Delsarte–Yudin bounds for 4 pure states on ℂP² with the Coulomb repulsion 1/r

N = 4 pure states of a system with 3 levels act as classical particles. Unit vectors x and y have the distance r = √(1 − |⟨x,y⟩|²). The energy E sums 1/r over all 6 pairs, and E₀ is its minimum.

Bounds are rounded outwards (lower ones down, upper ones up). Gaps come from the printed bounds.

With t = |⟨x,y⟩|², a pair has f(t) = 1/(1 − t)^(1/2). The zonal polynomials of ℂP² are P₁ = (3t − 1)/2, P₂ = (10t² − 8t + 1)/3, P₃ = (35t³ − 45t² + 15t − 1)/4, P₄ = (126t⁴ − 224t³ + 126t² − 24t + 1)/5, … By the addition theorem, each structure factor S_k = 1 + (1/2) Σ_pairs P_k(t) is a sum of squares. For h = Σ c_k P_k,
E = 8 c₀ − 2 h(1) + Σ_pairs (f − h) + 2 Σ_(k≥1) c_k S_k,
so E₀ ≥ 8 c₀ − 2 h(1) if h ≤ f and c₁, c₂, … ≥ 0.

Where should h touch f? The uniform moments are ⟨t^j⟩ = 1/3, 1/6, … If S₁ to S_m vanished, a particle's 3 partners would have Σ t^j = 4⟨t^j⟩ − 1 = 1/3, −1/3, … up to j = m. Rule m, the Gauss or Radau quadrature for these sums, puts w partners at each root t of a polynomial. As f's derivatives are nonnegative, its Hermite interpolant there is an h ≤ f. Each has c_k ≥ 0, and proves E₀ ≥ 2 Σ w f. The last column is the rule's own 1 + Σ w P_(m+1)(t), which no real configuration can make negative. All entries are calculated from the unrounded t and w.
m | polynomial | t (w) | f(t) | lower bound | S_(m+1)
1 | 9t − 1 | 1/9 (3) | 1.061 | 6.36396103 | 1.2
At m = 2, the rule has a root outside (0, 1). Rule 1 has S₃ = 1.1, S₄ = 0.76, S₅ = 1.2, S₆ = 0.88, S₇ = 1.0, and nothing negative up to k = 12, so by duality those degrees add nothing.

The best of 1000 numerical descents has, numerically, the same distances around every particle. Its pairs lie at t = 1/9 (×6), where f = 1.061. Its verified energy gives 6.36396103 ≤ E₀ ≤ 6.36396104. Random positions average 8.000, so the correlation energy (the amount that the upper bound saves) is 1.636. Relative to the correlation energy, the gap is under 10⁻⁵% at degree 1.

This configuration is thus optimal to the accuracy shown. Numerically it has S₁ = 0, S₂ = 1.23, S₃ = 1.12.